Barta's bound for the XXZ model on a 10-site fragment of the face-centred cubic lattice

For 10 spins 1/2, H = Σ (−SᵢˣSⱼˣ − SᵢʸSⱼʸ + SᵢᶻSⱼᶻ) over 15 bonds: 1–2, 1–4, 2–4, 3–4, 3–5, 3–7, 4–6, 4–7, 4–8, 5–7, 6–8, 7–8, 7–9, 7–10, 9–10. Bound the lowest energy E with total Sᶻ = 0, and the step from E to the lowest energy with Sᶻ = 1.

Bounds are rounded outwards (lower ones down, upper ones up) unless marked “about”. Errors and the step's range come from the printed bounds.

Every exchange element is −1/2, though the graph has odd loops, so E ≥ min Hψ/ψ for any ψ > 0 on the 252 configurations with 5 spins down. If a counts antiparallel bonds, ψ = 1 has Hψ/ψ = 3.75 − a. As a is at most 11 and averages 15×2×5×5/(10×9) = 25/3, −7.25 ≤ E ≤ −4.583.

Take ψ = tᵃ with t = 1.24. Exchanging an antiparallel bond's spins adds −½t^(the change in a) to the diagonal energy. The worst configuration at each a:
a | configurations | down spins of the worst | Hψ/ψ
11 | 10 | {1,3,6,7,9} | −1.75 − ½(2 + 4t⁻¹ + 5t⁻²) ≥ −5.989
10 | 52 | {1,4,5,6,9} | −1.25 − ½(t + 5 + 3t⁻¹ + t⁻²) ≥ −5.905
9 | 68 | {1,3,4,6,9} | −0.75 − ½(t² + 4t + 4) ≥ −5.999
8 | 40 | {1,3,4,7,8} | −0.25 − ½(4t² + 2t + 2) ≥ −5.566
7 | 56 | {1,3,4,5,6} | 0.25 − ½(t³ + 2t² + 2t + 2) ≥ −4.481
6 | 20 | {3,4,5,7,8} | 0.75 − ½(2t⁴ + 2t² + t + 1) ≥ −4.272
5 | 4 | {1,2,3,4,6} | 1.25 − ½(t⁶ + 2t³ + 2t) ≥ −3.715
3 | 2 | {1,2,4,6,8} | 2.25 − ½(t⁶ + 2t⁵) ≥ −2.500
So E ≥ −5.999. Raising t worsens the row a = 9, and lowering it a = 11. Numerically, those values of a hold 31% and 19% of the true state's weight.

For comparison, H is half the sum of the stars of 2, 3 and 6 bonds around every site, with the minima −(2 + 2)/4, −(3 + 2)/4 and −(6 + 2)/4, so E ≥ ½(−6×1 − 2×1.25 − 2×2) = −6.25.

The eigenvector certifies −5.47944 ≤ E ≤ −5.47943. Barta's and Rayleigh's bounds, each optimized, with parameters counted after symmetry and errors relative to that upper end:
  tᵃ (1 parameter): −5.995 (9.4%) and −5.274 (3.7%)
  a factor per bond (7 parameters): −5.634 (2.8%) and −5.469 (0.19%)
  + pairs at distance 2 (12 parameters): −5.542 (1.1%) and −5.4772 (0.041%)
  + all pairs (13 parameters): −5.542 (1.1%) and −5.4772 (0.041%)
Rayleigh's best t is about 1.417, and at its unrounded value Barta's bound is about −7.5.

With 4 spins down, such functions give [−5.261, −5.1179]. So by them alone the step lies between −5.261 + 5.4772 = 0.2162 and −5.1179 + 5.542 = 0.4241. That sector's eigenvector certifies [−5.12197, −5.12196], and the two eigenvectors narrow the difference to [0.35746, 0.35748].